Lowest level of an octomino with free, hard and attractive walls

· · A ·
B C D E
F G H ·

In the union of these 8 unit squares, a particle has the energy ∫|∇ψ|² + ∮αψ², so that ∂ψ/∂n + αψ = 0 on the boundary. Here α = −0.5 along the top of A; α = ∞ (hard, ψ = 0) along the left of BF, the top of BC and the left of A; and α = 0 (free, or Neumann) on every other wall. Bound the lowest eigenvalue λ, in the continuum, and decide its sign. How does λ respond to a change of one wall?

Bounds are rounded outwards (lower ones down, upper ones up). Gaps come from the printed numbers.

Along a straight run of squares, the energy per unit probability is at least the lowest level of an interval with the same length and end coefficients.

direction | runs | length | α at the ends | level ≥
along x | A | 1 | 0, ∞ | 2.467
along x | BCDE | 4 | 0, ∞ | 0.154
along x | FGH | 3 | 0, ∞ | 0.274
along y | ADH | 3 | −0.5, 0 | −0.293
along y | BF, CG | 2 | 0, ∞ | 0.616
along y | E | 1 | 0, 0 | 0

No square's two runs are cheaper than D's, so slicing gives λ ≥ −0.139.

From above, try a piecewise bilinear ψ with these corner values:

 ·  ·  0  6  ·
 0  0  0 12 20
 0  5 11 16 19
 0  7 14 17  ·

Summed over A to H, ∫|∇ψ|² = (576 + 100 + 474 + 820 + 220 + 226 + 292 + 124)/6 = 472 and ∫ψ² = (1008 + 100 + 804 + 3820 + 10204 + 436 + 3226 + 7630)/36 = 2269/3. The integral of ψ² is 12 where α = −0.5. So λ ≤ 1398/2269 ≤ 0.6162.

Hersch's method gives each shared edge its own number p, and adds p∫ψ² over that edge to the energy on one side and −p∫ψ² on the other, which changes nothing in total. Each square then separates into intervals with these Robin coefficients at their ends (α at walls), and λ is at least the lowest square's level. The table gives each interval's two coefficients and its ground state, with rounded constants and coordinates measured within the square, and adds up the exact levels, each rounded down.

square | x ends: ground state | y ends: ground state | level ≥
A | (∞, 0): sin(πx/2) | (−1.09, −0.5): cosh(1.41(1−y) − 0.37) | 2.467 − 1.977 = 0.490
B | (∞, −1.04): sinh(0.348x) | (−0.78, ∞): sin(0.795(1−y)) | −0.121 + 0.631 = 0.510
C | (1.04, −0.95): sinh(0.934x + 1.5) | (−0.49, ∞): sin(1.18(1−y)) | −0.874 + 1.382 = 0.508
D | (0.95, −0.59): sinh(0.423x + 0.48) | (−0.09, 1.09): cos(0.818y + 0.11) | −0.180 + 0.668 = 0.488
E | (0.59, 0): cos(0.700(1−x)) | (0, 0): 1 | 0.490
F | (∞, −1.04): sinh(0.348x) | (0, 0.78): cos(0.783y) | −0.121 + 0.613 = 0.492
G | (1.04, −0.47): sin(0.261x + 0.25) | (0, 0.49): cos(0.648y) | 0.068 + 0.419 = 0.487
H | (0.47, 0): cos(0.636(1−x)) | (0, 0.09): cos(0.296y) | 0.404 + 0.087 = 0.491

Hence λ ≥ 0.487, set by G. Subdividing tightens this. Each row below uses the optimal p on its grid for the lower bound, and Rayleigh–Ritz with piecewise biquadratic functions for the upper one. The best trial state's kinetic energy is 0.553. Graded parts grow as 1:3:5:… from both ends.

parts per side | numbers p | functions | lower | upper | gap/kinetic energy | time
1 | 9 | 36 | 0.491 | 0.545 | 9.8% | 5 ms
2 equal | 50 | 136 | 0.511 | 0.539 | 5.1% | 10 ms
4 graded | 228 | 528 | 0.5260 | 0.5352 | 1.7% | 20 ms
8 graded | 968 | 2080 | 0.5318 | 0.5346 | 0.51% | 70 ms
16 graded | 3984 | 8256 | 0.53372 | 0.53449 | 0.14% | 0.3 s

The attraction is too weak to pull λ below zero, which the printed certificate is the first to prove.

With a single wall changed, the same two methods give these enclosures of λ, for seven of the ten walls.

wall | α | lower | upper
top of A | −0.5 → 0 | 0.5454 | 0.5468
left of A | ∞ → 0 | 0.115 | 0.138
left of BF | ∞ → 0 | 0.4459 | 0.4471
top of BC | ∞ → 0 | 0.4248 | 0.4340
bottom of FGH | 0 → ∞ | 0.7934 | 0.7950
top of E | 0 → ∞ | 0.9160 | 0.9204
bottom of E | 0 → ∞ | 1.039 | 1.063